Sums of squares for the gap of an AKLT chain with biaxial anisotropy

On an infinite chain with the Cartesian spin-1 states |x⟩, |y⟩, |z⟩, Ω has amplitudes ⋯A(s₁)A(s₂)⋯, where
A(x) = [[0,3], [3,0]]
A(y) = [[0,4], [−4,0]]
A(z) = [[5,0], [0,−5]]
In H = Σhᵢ, each h projects 2 adjacent sites on the kernel of their density matrix in Ω. Bound the bulk gap Δ.

All bounds are rounded outwards (lower ones down, upper ones up). The percentage width comes from the printed bounds, as does the factor after “at least”, which is rounded down.

The entries of A(s₁)A(s₂) give the 2-site states that occur in Ω:
(1,1): 9|xx⟩ − 12|xy⟩ + 12|yx⟩ − 16|yy⟩ + 25|zz⟩
(1,2): −15|xz⟩ − 20|yz⟩ + 15|zx⟩ + 20|zy⟩
(2,1): 15|xz⟩ − 20|yz⟩ − 15|zx⟩ + 20|zy⟩
(2,2): 9|xx⟩ + 12|xy⟩ − 12|yx⟩ − 16|yy⟩ + 25|zz⟩
They span 4 of 9 dimensions. Products of length 2 span all 2×2 matrices and 3 sites have exactly 4 zero-energy states. So on any longer stretch those differ only by their end indices, and Ω is the infinite chain's only one. The range of h, split into the parts P that it does not mix, is the orthogonal complement, spanned by these orthogonal vectors (squared norms in brackets):
P₁: φ₁ = |xx⟩ − |yy⟩ − |zz⟩ (3); φ₂ = 41|xx⟩ + 34|yy⟩ + 7|zz⟩ (2886)
P₂: φ₃ = |xy⟩ + |yx⟩ (2)
P₃: φ₄ = |xz⟩ + |zx⟩ (2)
P₄: φ₅ = |yz⟩ + |zy⟩ (2)

The transfer map E(X) = ΣA(s)XA(s)ᵀ is [[25,25], [25,25]] on X₁₁,X₂₂ and [[−25,−7], [−7,−25]] on X₁₂,X₂₁. From (x + 32)(x + 18)x(x − 50) = 0 its top eigenvalue is λ = 50, with left eigenvector L = diag(1, 1) and right R = diag(1, 1). The next in modulus is −32, so the correlation length is 2.24.

Upper bound. Superpose, with phases zˣ = e^(ikx), the states in which site x has B in place of A, where B(x) = 0, B(y) = 3e₁₁, B(z) = 2e₁₂ − 2e₂₁ in matrix units eᵢⱼ. A term of H feels only the copies with B under it, and each φ contributes:
φ | N = ⟨φ|BA + zAB⟩ | tr(N†LNR)/‖φ‖²
φ₁ | (−2−10z)e₁₂ + (10+2z)e₂₁ | 208/3 + (80/3) cos k
φ₂ | (338+70z)e₁₂ + (−70−338z)e₂₁ | 82.57 + (3640/111) cos k
φ₃ | 9e₁₂ + 9ze₂₁ | 81
φ₄ | (6−6z)e₁₁ + (−6+6z)e₂₂ | 72 − 72 cos k
φ₅ | (7+7z)e₁₁ + (−8−8z)e₂₂ | 113 + 113 cos k
The sum 417.9 + (3717/37) cos k, over λ²tr(LR) = 5000, is the energy per site: 0.06349 at k = π. Copies 0,1,2,3 sites apart overlap by 17/100, −11/125, 0.0604, −0.0401, and the Fourier sum of all overlaps is the squared norm per site, 1249/1800. So Δ ≤ 0.0915. The single mode Σₓe^(ikx)(Oₓ − ⟨O⟩)Ω with O = |z⟩⟨y| and k = π gives 0.281. Optimizing B on 1, 2, 3, 4, 5 sites (8, 24, 72, 216, 648 parameters, 3 s) gives Δ ≤ 0.0908, 0.09007, 0.09002, 0.09001, 0.09001 at k = π.

A short certificate, checked exactly, is M = 0.5{h₁,h₂} + 0.5{h₂,h₃} + {h₁,h₃} + ΣᵢΣ_P aᵢ(P) Pᵢ ≥ 0, where h = ΣP:
P | a₁, a₂, a₃ | 1 − Σa
P₁ | 0.25, 0.45, 0.23 | 0.07
P₂ | 0.23, 0.45, 0.25 | 0.07
P₃ | 0.23, 0.47, 0.23 | 0.07
P₄ | 0.05, 0.8, 0.08 | 0.07
The anticommutators have total weight 1 at each distance up to 2, as in H², and farther terms commute and have products ≥ 0. So the translates of M add up to at most H² − 0.07H, and Δ ≥ 0.07.

Lower bounds. Let εₘ be the least nonzero level of m consecutive terms with open ends. Terms more than 1 apart commute, so their products are ≥ 0, and ‖h‖ ≤ 1. Squaring the block and adding its translates, as Knabe did, then gives Δ ≥ (mεₘ − 1)/(m − 1). Gosset and Mozgunov's weights j(m + 1 − j) on the terms give (35/32)(ε₅ − 1/7) at m = 5. More flexibly, a semidefinite program makes Σᵢⱼhᵢhⱼ/(m − |i − j|) − γΣhᵢ/m + Y⊗1 − 1⊗Y ≥ 0 on the block, where Y acts on the excited states of m − 1 terms, within each class of strings that they connect. Over all translates Y cancels and only distant products are missing, so H² ≥ γH and Δ ≥ γ.
m | largest matrix | εₘ ≥ | Knabe | Gosset–Mozgunov | unknowns in Y | γ | seconds
2 | 7 | 1/2 | none | none | 6 | none | 0.01
3 | 21 | 0.3373 | 0.00595 | 0.0518 | 78 | 0.0764 | 0.07
4 | 61 | 0.2549 | 0.00653 | 0.0653 | 780 | 0.0877 | 0.7
5 | 183 | 0.2068 | 0.0085 | 0.0699 | 7260 | 0.08955 | 70

What mattered at m = 4. Each version of that inequality is limited by a worst block state (uncertified), whose products at distance 0, 1, … add up to about the best γ, in units of its energy. With Y = 0 it has 14, 36, 36, 14% of its energy on successive terms, whereas Y forces equal shares.
version | % of its energy in the leading parts of h | products by distance | γ
Y = 0 | P₁: 41, P₃: 33, P₂: 26, the rest: <1 | 1.0000, −0.9987, 0.0095, 0.0002 | 0.0109
no products beyond distance 1 | P₁: 46, P₃: 32, P₂: 18, P₄: 4 | 1.0000, −0.9388 | 0.0612
full | P₁: 40, P₃: 35, P₂: 25, P₄: <1 | 1.0000, −0.9197, 0.0072, 0.0002 | 0.0877
The best trial state puts 29, 29, 42, <1% of its energy in P₁, P₂, P₃, P₄.

So 0.08955 ≤ Δ ≤ 0.09001, a width of 0.51% of the upper bound. The level ε₅ exceeds Δ by a factor of at least 2.2. A ring of 9 sites has gap 0.144 (uncertified), but these bounds are for the infinite chain.